Intermediate Hamiltonians for the field of an exponential charge

In the continuum in three dimensions, H = −½∇² + V(r) in atomic units, with V(r) = −1/r + (1/r + 3)e^(−6r). Bound the lowest level E with ℓ = 0 and with ℓ = 1, by splitting off a solvable Coulomb Hamiltonian H₀ and projecting the rest on N functions. Errors, in brackets, are relative to the binding energy.

Bounds are rounded outwards (lower ones down, upper ones up), and the Sturmians' κ and Z in the safe direction. Errors come from the printed numbers.

Write H = H₀ + W with W > 0. By Cauchy–Schwarz, W ≥ Σ|i⟩(B⁻¹)ᵢⱼ⟨j| for any N functions, where Bᵢⱼ = ⟨i|1/W|j⟩. Bazley takes H₀'s lowest eigenstates, so the levels are bounded below by those of an N×N matrix, but capped at the first level of H₀ that is left out. Ritz's upper bound uses ⟨i|W|j⟩ in place of B⁻¹. Integrals and eigenvalues are enclosed in interval arithmetic, and errors are measured from the middle of a validated node count's interval. The tables give that matrix's lowest eigenvalue, the cap, and the resulting bounds.

For ℓ = 0, −0.4216482 < E < −0.4216481, and the next level is between −0.1149 and −0.1148. The base potential −1.05/r leaves W = 0.05/r + (1/r + 3)e^(−6r). H₀'s levels begin −0.55125, −441/3200 and −49/800, and its first two reduced radial functions are r e^(−21r/20) and (1 − 21r/40)r e^(−21r/40). In the first, ⟨1/W⟩ ≈ 26.12275, whose inverse 0.0382808 replaces ⟨W⟩ = 460201/2624400 ≈ 0.175355. For N = 2, with normalized functions, B ≈ [[26.12275, −11.40117], [−11.40117, 114.0460]] and B⁻¹ ≈ [[0.0400273, 0.00400152], [0.00400152, 0.00916842]].
N | matrix's lowest | cap | lower | Ritz | lower, next level
1 | −0.5130 | −441/3200 | −0.513 (22%) | −0.375 (11%) | −0.138 (20%)
2 | −0.5113 | −49/800 | −0.512 (21%) | −0.386 (8.5%) | −0.129 (12%)
3 | −0.5108 | −441/12800 | −0.511 (21%) | −0.388 (8.0%) | −0.129 (12%)
4 | −0.5106 | −0.02205 | −0.511 (21%) | −0.389 (7.7%) | −0.128 (11%)
6 | −0.5104 | −9/800 | −0.511 (21%) | −0.389 (7.7%) | −0.128 (11%)

The deeper base −6.4/r, tuned for N = 6, has the levels −20.48, −5.12 and −512/225. In its lowest state, ⟨1/W⟩ ≈ 0.0407908, whose inverse 24.5153 replaces ⟨W⟩ = 99861152/2595575 ≈ 38.4736. For N = 2, with normalized functions, B ≈ [[0.04079078, −0.01632935], [−0.01632935, 0.1728667]] and B⁻¹ ≈ [[25.4788, 2.40678], [2.40678, 6.01215]].
N | matrix's lowest | cap | lower | Ritz | lower, next level
1 | 4.035 | −5.12 | −5.12 (1110%) | 18.0 (4370%) | −5.12 (4360%)
2 | −0.2182 | −512/225 | −2.28 (441%) | 0.040 (109%) | −2.28 (1890%)
3 | −0.4379 | −1.28 | −1.280 (204%) | −0.391 (7.3%) | −1.28 (1010%)
4 | −0.4441 | −0.8192 | −0.820 (94%) | −0.408 (3.2%) | −0.820 (614%)
6 | −0.4442 | −512/1225 | −0.445 (5.5%) | −0.408 (3.2%) | −0.418 (264%)
The cap sets the lower bound on E at N = 1, 2, 3 and 4.

Bound Coulomb states are not complete, but the Sturmians Sₙ, which are r e^(−κr) times Laguerre polynomials orthonormal in the weight 1/r, are. With a base −Z/r, they make H₀ + ½κ² diagonal, with entries κ(n + 1) − Z for n = 0, 1, …. Projecting W on Sₙ/r then proves E ≥ −½κ² if that diagonal plus B⁻¹ is positive, and no omitted entry is negative. Any Z ≥ 1 keeps W positive, and Z is taken about as large as the omitted entries allow. The Ritz column uses its own κ, at which −½κ² is its result. For N = 1, κ = 0.9243 and Z = 1.84 give the entries −0.9157 and 0.0086, and B⁻¹ ≈ 0.915715 lifts the first to 0.000015. For N = 2, κ = 0.9199 and Z = 2.7 give the entries −1.7801, −0.8602 and 0.0597. Then B ≈ [[0.56051105, −0.027205046], [−0.027205046, 0.55937007]], and the sum [[0.00820756, 0.0869746], [0.0869746, 0.931755]] has determinant 0.000083.
N | κ | Z | lower | Sturmian Ritz | time
1 | 0.9243 | 1.84 | −0.4272 (1.3%) | −0.409 (3.0%) | 30 ms
2 | 0.9199 | 2.7 | −0.4232 (0.37%) | −0.4175 (0.98%) | 0.1 s
3 | 0.91875 | 3.6 | −0.42206 (0.098%) | −0.4199 (0.41%) | 0.2 s
4 | 0.91846 | 4.5 | −0.42179 (0.034%) | −0.42096 (0.16%) | 0.2 s
6 | 0.918324 | 6.4 | −0.421660 (0.0028%) | −0.42153 (0.028%) | 0.5 s
From below, one Sturmian beats the best result with six bound states.

For ℓ = 1, −0.12473008 < E < −0.12473007, and the next level is between −0.055463 and −0.055462. With the base −1.05/r, H₀'s levels begin −441/3200, −49/800 and −441/12800, and its first two reduced radial functions are r²e^(−21r/40) and (1 − 7r/40)r²e^(−7r/20). In the first, ⟨1/W⟩ ≈ 95.1868, whose inverse 0.0105057 replaces ⟨W⟩ ≈ 0.0134740. For N = 2, with normalized functions, B ≈ [[95.1868, −33.7340], [−33.7340, 238.078]] and B⁻¹ ≈ [[0.0110611, 0.00156728], [0.00156728, 0.00442238]].
N | matrix's lowest | cap | lower | Ritz | lower, next level
1 | −0.12731 | −49/800 | −0.1274 (2.1%) | −0.12433 (0.32%) | −0.0613 (11%)
2 | −0.12679 | −441/12800 | −0.1268 (1.7%) | −0.12450 (0.18%) | −0.0568 (2.4%)
3 | −0.12663 | −0.02205 | −0.1267 (1.6%) | −0.12454 (0.15%) | −0.0566 (2.1%)
4 | −0.12655 | −49/3200 | −0.1266 (1.5%) | −0.12456 (0.14%) | −0.05645 (1.8%)
6 | −0.12649 | −441/51200 | −0.1265 (1.4%) | −0.12457 (0.13%) | −0.05638 (1.7%)

The deeper base −3.9/r, tuned for N = 6, has the levels −1.90125, −0.845 and −0.4753125. In its lowest state, ⟨1/W⟩ ≈ 0.440532, whose inverse 2.26998 replaces ⟨W⟩ ≈ 2.87944. For N = 2, with normalized functions, B ≈ [[0.4405320, −0.1572190], [−0.1572190, 1.104822]] and B⁻¹ ≈ [[2.39143, 0.340307], [0.340307, 0.953550]].
N | matrix's lowest | cap | lower | Ritz | lower, next level
1 | 0.3687 | −0.845 | −0.845 (577%) | 0.98 (886%) | −0.845 (1420%)
2 | −0.0908 | −0.4753125 | −0.476 (282%) | −0.071 (43%) | −0.476 (758%)
3 | −0.123780 | −0.3042 | −0.305 (145%) | −0.1220 (2.2%) | −0.305 (450%)
4 | −0.124984 | −0.21125 | −0.212 (70%) | −0.12443 (0.24%) | −0.212 (282%)
6 | −0.124989 | −0.118828 | −0.12499 (0.21%) | −0.12444 (0.23%) | −0.1189 (114%)
The cap sets the lower bound on E at N = 1, 2, 3 and 4.

With Sturmians, the entries are κ(n + 2) − Z. For N = 1, κ = 0.49953 and Z = 1.49 give the entries −0.49094 and 0.00859, and B⁻¹ ≈ 0.49094052 lifts the first to 5.2×10⁻⁷. For N = 2, κ = 0.499493 and Z = 1.99 give the entries −0.991014, −0.491521 and 0.007972. Then B ≈ [[1.0090638, −0.0017173793], [−0.0017173793, 1.0072319]], and the sum [[6.490×10⁻⁶, 0.001690], [0.001690, 0.5013]] has determinant 4.0×10⁻⁷.
N | κ | Z | lower | Sturmian Ritz | time
1 | 0.49953 | 1.49 | −0.124766 (0.029%) | −0.124718 (0.0097%) | 40 ms
2 | 0.499493 | 1.99 | −0.124747 (0.014%) | −0.1247201 (0.0080%) | 0.1 s
3 | 0.499481 | 2.4 | −0.124741 (0.0088%) | −0.1247216 (0.0068%) | 0.2 s
4 | 0.499473 | 2.9 | −0.1247367 (0.0053%) | −0.1247231 (0.0056%) | 0.2 s
6 | 0.4994649 | 3.9 | −0.1247326 (0.0020%) | −0.1247255 (0.0037%) | 0.4 s
From below, one Sturmian beats the best result with six bound states.